Seven quantum particles joined as a network of 8 bonds: bounds from springs

Seven distinguishable particles of mass 1 move in the two-dimensional continuum at zero total momentum. They are bonded along 12, 16, 17, 23, 34, 35, 45, 56, and H = Σpᵢ²/2mᵢ + Σ_bonds v(r), with ħ = 1. Bound the ground-state energy E for v = −1/r and v = r.

Bounds are rounded outwards (lower ones down, upper ones up), and the constants in their formulas in the safe direction. Percentages come from the printed numbers.

If the kinetic energy is at least Σap², with each p conjugate to its bond, then E is at least the sum of the lowest levels e(a) of ap² + v. The naive split divides each particle's 1/2m equally among its bonds. Any springs kr²/2 on the bonds give a split that wastes nothing: if their ground state has ⟨r²⟩ = D on a bond, then a = kD²/2 and p = Σₗ⟨rₗ·r⟩pₗ/⟨r²⟩ (optimized Hall–Post). In the tables D, a and e are rounded down in turn, and sums count each bond of a row. For k = 1 the normal modes' z = ω² solve (z² − 4z + 2)(z² − 6z + 7)² = 0, and are 0.586, 1.59, 1.59, 3.41, 4.41, 4.41, so Σω = ΣD ≈ 9.334.
bonds | naive a | D | a
12, 16 | 1/6 + 1/4 = 5/12 | 1.185389 | 0.702573
17 | 1/6 + 1/2 = 2/3 | 1.325671 | 0.878701
23, 56 | 1/4 + 1/6 = 5/12 | 1.185389 | 0.702573
34, 45 | 1/6 + 1/4 = 5/12 | 1.110677 | 0.616801
35 | 1/6 + 1/6 = 1/3 | 1.045107 | 0.546124

For v = −1/r, scaling gives e(a) = −1/a. The best springs obey k ∝ 1/D^(3/2), solved by iteration (0.05 s) and rounded.
bond | naive e | e at k = 1 | tuned k | D | a | e
12 (×2) | −2.4000 | −1.4234 | 0.62 | 1.5048 | 0.7019 | −1.4248
17 | −1.5000 | −1.1381 | 0.35 | 2.1957 | 0.8436 | −1.1854
23 (×2) | −2.4000 | −1.4234 | 0.66 | 1.4398 | 0.6840 | −1.4620
34 (×2) | −2.4000 | −1.6213 | 0.9 | 1.1716 | 0.6176 | −1.6192
35 | −3.0000 | −1.8311 | 1 | 1.0930 | 0.5973 | −1.6743
Summing over bonds gives E ≥ −18.9000 (naive), −11.9054 (k = 1) and −11.8717 (tuned k). Parabolas α + 0.588 kr²/2 that touch v lie above it, so envelope theory gives Σα + Σω ≤ −8.9001 + 7.7373 × √0.588, and E ≤ −2.9670. A Gaussian with variances sD has ⟨H⟩ ≤ 1.9344/s − 8.4925/√s, so E ≤ −9.3210 at s = 0.208. Write it as exp(−ρ²/4s). Any function of this hyperradius ρ sees at most −0.64480∇² − 27.534/ρ in 12 dimensions, the operator that reproduces those terms, so E ≤ −9.7169.
Thus −11.8717 ≤ E ≤ −9.7169. Relative to the best upper bound, the three splits fall short by 95%, 23% and 22%, and the envelope misses by 69%. Tuning the springs closes 2% of the gap left at k = 1.

For v = r, scaling gives e(a) ≥ 1.73721 a^(1/3). The best springs obey k ∝ 1/√D, solved by iteration (0.05 s) and rounded.
bond | naive e | e at k = 1 | tuned k | D | a | e
12 (×2) | 1.297 | 1.54436 | 0.93 | 1.229870 | 0.703349 | 1.54493
17 | 1.517 | 1.66392 | 0.86 | 1.425788 | 0.874134 | 1.66103
23 (×2) | 1.297 | 1.54436 | 0.93 | 1.225675 | 0.698559 | 1.54141
34 (×2) | 1.297 | 1.47877 | 0.97 | 1.126773 | 0.615764 | 1.47794
35 | 1.204 | 1.41998 | 1 | 1.055659 | 0.557207 | 1.42952
Summing over bonds gives E ≥ 10.503 (naive), 12.21888 (k = 1) and 12.21911 (tuned k). Parabolas α + 0.962 kr²/2 that touch v lie above it, so envelope theory gives Σα + Σω ≤ 4.432 + 9.036 × √0.962, and E ≤ 13.295. A Gaussian with variances sD has ⟨H⟩ ≤ 2.2588/s + 11.000 √s, so E ≤ 12.265 at s = 0.553. Functions of its hyperradius see at most −0.75294∇² + 3.2422 ρ in 12 dimensions, so E ≤ 12.254.
Thus 12.21911 ≤ E ≤ 12.254. Relative to the best upper bound, the three splits fall short by 14%, 0.29% and 0.28%, and the envelope misses by 8.5%. Tuning the springs closes under 1% of the gap left at k = 1.